A parabolic quantum dot with Dresselhaus coupling and an exchange field

An electron in the continuum plane has H = ½π² + ½r² + 1.25(σ_xπ_x − σ_yπ_y) − 0.1σ_z, with π = p, Pauli matrices σ and ħ = m = e = 1. Enclose E, the second level with J = L_z − σ_z/2 = 1/2.

Bounds, including intermediate ones, are rounded outwards (lower ones down, upper ones up). Relative gaps and percentages come from the printed numbers.

With n₊ and n₋ circular quanta, L_z = n₊ − n₋ and the energy is 1 + n₊ + n₋ − 0.1σ_z. The coupling raises n₊ while turning ↓ to ↑, with the squared element 1.5625(n₊ + 1), and raises n₋ while turning ↑ to ↓, with 1.5625(n₋ + 1). The sector is a chain with energies aᵢ and bonds bᵢ from i to i + 1:
i | n₊, n₋, spin | aᵢ | bᵢ²
0 | 0, 0, ↓ | 1.1 | 1.5625
1 | 1, 0, ↑ | 1.9 | 1.5625
2 | 1, 1, ↓ | 3.1 | 3.125
3 | 2, 1, ↑ | 3.9 | 3.125
4 | 2, 2, ↓ | 5.1 | 4.6875
5 | 3, 2, ↑ | 5.9 | 4.6875
6 | 3, 3, ↓ | 7.1 | 6.25
7 | 4, 3, ↑ | 7.9 | 6.25
8 | 4, 4, ↓ | 9.1 | 7.8125
9 | 5, 4, ↑ | 9.9 | 7.8125
10 | 5, 5, ↓ | 11.1 | 9.375
11 | 6, 5, ↑ | 11.9 | 9.375

Cutting the chain gives upper bounds. For lower bounds, Cauchy–Schwarz trades each bond b of the tail for shifts −w and −b²/w of its two sites. If the tail then stays above ε, there are at most as many levels below ε as negative pivots dᵢ = aᵢ − ε − bᵢ²/dᵢ₊₁.

Keep 5 sites, with w alternating between 1.3 and 1.03 from b₄ on. Site 5 becomes 5.9 − 1.03 − 4.6875/1.3 ≥ 1.26, and site 6 becomes 7.1 − 1.3 − 4.6875/1.03 ≥ 1.24. Every two sites these rise by 0.80 and 0.48. At ε = 1.12:
  d₄ = 3.98 − 1.3 ≈ 2.68
  d₃ = 2.78 − 3.125/2.68 ≈ 1.61396
  d₂ = 1.98 − 3.125/1.61396 ≈ 0.0438
  d₁ = 0.78 − 1.5625/0.0438 ≈ −34.9
  d₀ = −0.02 + 1.5625/34.9 ≈ 0.025
With one negative pivot, E ≥ 1.12. The plain cut at ε = 1.26 has
  d₄ = 3.84
  d₃ = 2.64 − 3.125/3.84 ≈ 1.826
  d₂ = 1.84 − 3.125/1.826 ≈ 0.129
  d₁ = 0.64 − 1.5625/0.129 ≈ −11.5
  d₀ = −0.16 + 1.5625/11.5 ≈ −0.024
With two negative pivots, E ≤ 1.26.

Keep 10 sites, with w alternating between 0.87 and 0.95 from b₉ on. Site 10 becomes 11.1 − 0.95 − 7.8125/0.87 ≥ 1.170114, and site 11 becomes 11.9 − 0.87 − 9.375/0.95 ≥ 1.161578. Every two sites these rise by 0.20 and 0.36. At ε = 1.136043:
  d₉ = 8.763957 − 0.87 ≈ 7.893957
  d₈ = 7.963957 − 7.8125/7.893957 ≈ 6.974276
  d₇ = 6.763957 − 6.25/6.974276 ≈ 5.867807
  d₆ = 5.963957 − 6.25/5.867807 ≈ 4.898823
  d₅ = 4.763957 − 4.6875/4.898823 ≈ 3.8070945
  d₄ = 3.963957 − 4.6875/3.8070945 ≈ 2.7327031
  d₃ = 2.763957 − 3.125/2.7327031 ≈ 1.62040064
  d₂ = 1.963957 − 3.125/1.62040064 ≈ 0.0354216
  d₁ = 0.763957 − 1.5625/0.0354216 ≈ −43.34755
  d₀ = −0.036043 + 1.5625/43.34755 ≈ 0.0000029
With one negative pivot, E ≥ 1.136043. The plain cut at ε = 1.136063 has
  d₉ = 8.763937
  d₈ = 7.963937 − 7.8125/8.763937 ≈ 7.07249974
  d₇ = 6.763937 − 6.25/7.07249974 ≈ 5.88023248
  d₆ = 5.963937 − 6.25/5.88023248 ≈ 4.90105385
  d₅ = 4.763937 − 4.6875/4.90105385 ≈ 3.80751005
  d₄ = 3.963937 − 4.6875/3.80751005 ≈ 2.7328175
  d₃ = 2.763937 − 3.125/2.7328175 ≈ 1.6204285
  d₂ = 1.963937 − 3.125/1.6204285 ≈ 0.03543476
  d₁ = 0.763937 − 1.5625/0.03543476 ≈ −43.3312
  d₀ = −0.036063 + 1.5625/43.3312 ≈ −0.0000035
With two negative pivots, E ≤ 1.136063.

In exact arithmetic, with gaps relative to the oscillator energy 1:
sites | first w | lower | upper | relative gap | seconds
2 | 1.5 | 0.3 | 2.9 | 2.6 | 0.04
3 | 2.1 | 0.9 | 2.1 | 1.2 | 0.03
4 | 1.2 | 1.09 | 1.48 | 0.39 | 0.04
5 | 1.3 | 1.12 | 1.26 | 0.14 | 0.04
6 | 0.99 | 1.134 | 1.167 | 0.033 | 0.06
8 | 0.9 | 1.1360 | 1.1372 | 0.0012 | 0.04
10 | 0.87 | 1.136043 | 1.136063 | 2.0e-5 | 0.04
12 | 0.85 | 1.13604380 | 1.13604398 | 1.8e-7 | 0.05
15 | 0.9 | 1.13604380751 | 1.13604380759 | 8.0e-11 | 0.04

The eigenstate's weights on sites 0 to 9 are about 0.2505, 2.1e-4, 0.2595, 0.3088, 0.1292, 0.0418, 0.0082, 0.0015, 1.9e-4 and 2.4e-5 (uncertified). They give ⟨σ_z⟩ ≈ −0.295. Second-order perturbation theory from site 1 gives 1.9 + 1.5625/0.8 − 1.5625/1.2 ≈ 2.551, which is above the best upper bound by 141% of 1.

The lowest level at six values of J:
J | without the coupling | lower | upper
3/2 | 2.1 | 0.41237 | 0.41238
1/2 | 1.1 | −0.09915 | −0.09914
−1/2 | 0.9 | −0.13679 | −0.13678
−3/2 | 1.9 | 0.38017 | 0.38018
−5/2 | 2.9 | 1.00202 | 1.00203
−7/2 | 3.9 | 1.67992 | 1.67993
Of these, J = −1/2 is the lowest.